Zero-energy scattering off a soft barrier

(a) In three dimensions H = −∇² + V (ħ²/2m = 1), with V = 12/r for r < 1 and V = 0 beyond. The regular zero-energy solution with ℓ = 0 has the radial part 1 − a/r outside. Enclose a.
(b) The regular zero-energy solution with ℓ = 1 has the radial part r(1 − a/r³) outside. The rest is as in (a).
(c) The regular zero-energy solution with ℓ = 2 has the radial part r²(1 − a/r⁵) outside. The rest is as in (a).

Bounds are rounded outwards (lower ones down, upper ones up). Gaps and percentages come from the rounded numbers as printed.

(a) Write that part as f. Then f + Kf = 1, where K takes each rⁿ in Vf to (n + 3 − rⁿ⁺²)/((n + 2)(n + 3)). K is positive for the product (f, g) = ∫Vfg r²dr, and a = (1, (1 + K)⁻¹1). The Born terms are mₖ = (1, Kᵏ1).

m₀ = (1, 1) = 6. As K ≥ 0, a ≤ 6.

K1 = 12 − 6r, so m₁ = (1, K1) = 72 − 24 = 48. Schwinger's a ≥ 2(1, g) − (g, (1 + K)g) with constant g gives a ≥ m₀²/(m₀ + m₁) = 6²/54 = 2/3 > 0.6666.

m₂ = (K1, K1) = 864 − 576 + 108 = 396. The same step on m₀ − a = (1, K(1 + K)⁻¹1) gives a ≤ m₀ − m₁²/(m₁ + m₂) = 6 − 48²/444 = 30/37 < 0.8109.

K²1 = 108 − 72r + 12r², so m₃ = (K1, K²1) = 7776 − 6048 + 1728 − 864/5 = 16416/5. With g spanned by 1 and K1, the matrix of 1 + K is M = [[54, 444], [444, 18396/5]], and b = (m₀, m₁) gives a ≥ b·M⁻¹b = 2/3 + (−4/3)²/(428/15) = 78/107 > 0.7289.

m₄ = (K²1, K²1) = 69984 − 62208 + 23328 − 20736/5 + 288 = 136224/5. Now the matrix of K + K² is M = [[444, 18396/5], [18396/5, 30528]], and b = (m₁, m₂) gives a ≤ m₀ − b·M⁻¹b = 6 − [192/37 + (−324/185)²/(37332/925)] = 762/1037 < 0.7349.

So 0.7289 ≤ a ≤ 0.7349, a gap of 0.82% of a itself. Numerically (uncertified) a ≈ 0.73306. On the same scale the lower bounds 0.6666 and 0.7289 miss it by 9.1% and 0.57%, and the upper bounds 6.0000, 0.8109 and 0.7349 by 718%, 11% and 0.25%. The partial sums of the Born series Σ(−1)ᵏmₖ are 6.00, −42.0, 354, −2929 and 24316, and it diverges, since its terms have begun to grow.

(b) Write that part as rf. Then f + Kf = 1, where K takes each rⁿ in Vf to ((n + 5)/3 − rⁿ⁺²)/((n + 2)(n + 5)). K is positive for the product (f, g) = (1/3)∫Vfg r⁴dr, and a = (1, (1 + K)⁻¹1).

m₀ = (1, 1) = 1. As K ≥ 0, a ≤ 1.

K1 = 4 − 3r, so m₁ = (1, K1) = 4 − 12/5 = 8/5. Schwinger's a ≥ 2(1, g) − (g, (1 + K)g) with constant g gives a ≥ m₀²/(m₀ + m₁) = 1²/(13/5) = 5/13 > 0.38461.

m₂ = (K1, K1) = 16 − 96/5 + 6 = 14/5. The same step on m₀ − a = (1, K(1 + K)⁻¹1) gives a ≤ m₀ − m₁²/(m₁ + m₂) = 1 − (8/5)²/(22/5) = 23/55 < 0.41819.

K²1 = 10 − 12r + 18r²/5, so m₃ = (K1, K²1) = 40 − 312/5 + 168/5 − 216/35 = 176/35. With g spanned by 1 and K1, the matrix of 1 + K is M = [[13/5, 22/5], [22/5, 274/35]], and b = (m₀, m₁) gives a ≥ b·M⁻¹b = 5/13 + (−6/65)²/(174/455) = 59/145 > 0.40689.

m₄ = (K²1, K²1) = 100 − 192 + 144 − 1728/35 + 162/25 = 1594/175. Now the matrix of K + K² is M = [[22/5, 274/35], [274/35, 2474/175]], and b = (m₁, m₂) gives a ≤ m₀ − b·M⁻¹b = 1 − [32/55 + (−18/385)²/(2808/13475)] = 53/130 < 0.40770.

So 0.40689 ≤ a ≤ 0.40770, a gap of 0.20% of a itself. Numerically (uncertified) a ≈ 0.407543. On the same scale the lower bounds 0.38461 and 0.40689 miss it by 5.6% and 0.16%, and the upper bounds 1.00000, 0.41819 and 0.40770 by 145%, 2.6% and 0.039%. The partial sums of the Born series Σ(−1)ᵏmₖ are 1.00, −0.600, 2.20, −2.83 and 6.28, and it diverges, since its terms have begun to grow.

(c) Write that part as r²f. Then f + Kf = 1, where K takes each rⁿ in Vf to ((n + 7)/5 − rⁿ⁺²)/((n + 2)(n + 7)). K is positive for the product (f, g) = (1/5)∫Vfg r⁶dr, and a = (1, (1 + K)⁻¹1).

m₀ = (1, 1) = 2/5. As K ≥ 0, a ≤ 2/5 = 0.4.

K1 = 12/5 − 2r, so m₁ = (1, K1) = 24/25 − 24/35 = 48/175. Schwinger's a ≥ 2(1, g) − (g, (1 + K)g) with constant g gives a ≥ m₀²/(m₀ + m₁) = (2/5)²/(118/175) = 14/59 > 0.237288.

m₂ = (K1, K1) = 288/125 − 576/175 + 6/5 = 186/875. The same step on m₀ − a = (1, K(1 + K)⁻¹1) gives a ≤ m₀ − m₁²/(m₁ + m₂) = 2/5 − (48/175)²/(426/875) = 122/497 < 0.245473.

K²1 = 84/25 − 24r/5 + 12r²/7, so m₃ = (K1, K²1) = 2016/625 − 5472/875 + 144/35 − 32/35 = 752/4375. With g spanned by 1 and K1, the matrix of 1 + K is M = [[118/175, 426/875], [426/875, 1682/4375]], and b = (m₀, m₁) gives a ≥ b·M⁻¹b = 14/59 + (−6/413)²/(68/2065) = 29/119 > 0.243697.

m₄ = (K²1, K²1) = 14112/3125 − 6912/625 + 1296/125 − 768/175 + 864/1225 = 21648/153125. Now the matrix of K + K² is M = [[426/875, 1682/4375], [1682/4375, 47968/153125]], and b = (m₁, m₂) gives a ≤ m₀ − b·M⁻¹b = 2/5 − [384/2485 + (−2/497)²/(2522/260925)] = 2152/8827 < 0.243798.

So 0.243697 ≤ a ≤ 0.243798, a gap of 0.041% of a itself. Numerically (uncertified) a ≈ 0.2437845. On the same scale the lower bounds 0.237288 and 0.243697 miss it by 2.7% and 0.036%, and the upper bounds 0.400000, 0.245473 and 0.243798 by 64%, 0.69% and 0.0055%. The partial sums of the Born series Σ(−1)ᵏmₖ are 0.400, 0.126, 0.338, 0.166 and 0.308.